The ground-state spin of spins 2 on a square gyrobicupola

All 16 sites have spin s = 2. H = Σ J Sᵢ·Sⱼ over 32 bonds:
J = 1 on the path 1–2–…–8, 1–8, 1–9, 1–16, 2–9, 2–13, 3–10, 3–13, 4–10, 4–14, 5–11, 5–14, 6–11, 6–15, 7–12, 7–15, 8–12, 8–16, 9–10, 9–12, 10–11, 11–12, 13–14, 13–16, 14–15, 15–16
Without diagonalizing, which total spin from 0 to 32 has the least energy E(S)? M is the total Sᶻ.

Bounds are rounded outwards (lower ones down, upper ones up). Differences and the percentage come from the printed bounds.

Lieb–Mattis fails on the loop 1–2–9–1, with its 3 antiferromagnetic bonds. A best collinear state turns 4, 8, 9, 11, 13, 15 down and frustrates 1–2, 1–16, 2–3, 3–10, 5–6, 5–14, 6–7, 7–12, for an energy −128 + 2×32 = −64 and |M| = 8. Others tie with it at |M| = 0 and 4. A matrix-product state certifies E(0) ≤ −92.185. Any sector with a lower bound above that is out.

Split H − 4M into solvable pieces and their symmetry images, whose minima add up to a lower bound. S(A) sums the spins on the sites A, and a ⊗ b → c gives the sizes of two spins and of their sum. M′ is a piece's own M:
  0.5 S(1,2,9)² − 2M′ is least at spin 1: 0.5×2 − 2×1 = −1 [8 images]
  S(9,11)·S(10,12) − 2M′ is least at 4 ⊗ 4 → 1: −19 − 2×1 = −21; likewise S(13,15)·S(14,16)
The pieces' fields total 2×2 = 4 on every site. Subtract the squares' s(s+1) terms, 72. The sum is −8×1 − 2×21 − 72 = −122, so at M = S, E(S) ≥ −122 + 4S. That reaches −92.185 at S ≈ 7.45, and excludes S ≥ 8.

A moment bound minimizes ⟨H⟩ requiring only ⟨O†O⟩ ≥ 0 for spin polynomials O of a given degree (at degree 3, scalars and vectors on connected sites), and that S² acts as S(S+1) in the moments used. Optimality adds two facts about a sector's lowest state: ⟨[H, Sᵢ·Sⱼ×Sₖ]⟩ = 0, and ⟨[O, [H, O]]⟩ ≥ 0 for O = Σ c Sᵢ·Sⱼ. Certified bounds on E(S) (costs are for S = 0), with a dash where one wasn't run:
S | multiplets | degree 1 (12 moments, <0.1 s) ≥ | degree 2 (518, 2 s) ≥ | + optimality (518, 2 s) ≥ | + degree 3 (3333, 39 s) ≥ | trial ≤
0 | 1.6×10⁸ | −120.001 | −96.052 | −95.486 | −94.216 | −92.185
1 | 4.6×10⁸ | −119.601 | −95.655 | −95.100 | −93.882 | −91.677
2 | 7.3×10⁸ | −118.801 | −94.834 | −94.296 | −93.129 | −90.833
3 | 9.3×10⁸ | −117.601 | −93.590 | −93.073 | −91.942 | –
4 | 1.1×10⁹ | −116.001 | −91.922 | – | – | –
5 | 1.1×10⁹ | −114.001 | −89.828 | – | – | –
6 | 1.1×10⁹ | −111.601 | −87.312 | – | – | –
7 | 1.0×10⁹ | −108.801 | −84.374 | – | – | –
The spins not listed are already excluded.

Degree 1 removes none; degree 2 removes S = 4 to 7; optimality removes none; degree 3 removes S = 3. E(0) is enclosed to 2.031 (2.2% of 92.185). The bounds don't decide among S = 0, 1 and 2. The trial energy for S = 1 is 0.508 above that for 0, and E(1) is enclosed to 2.205.

Uncertified, symmetrized ⟨Sᵢ·Sⱼ⟩ at S = 0 in the last relaxation (trial state in brackets), for one bond of each symmetry class: −2.79 (−2.58) on 1–2, −2.23 (−2.27) on 1–9, −4.52 (−4.41) on 9–10.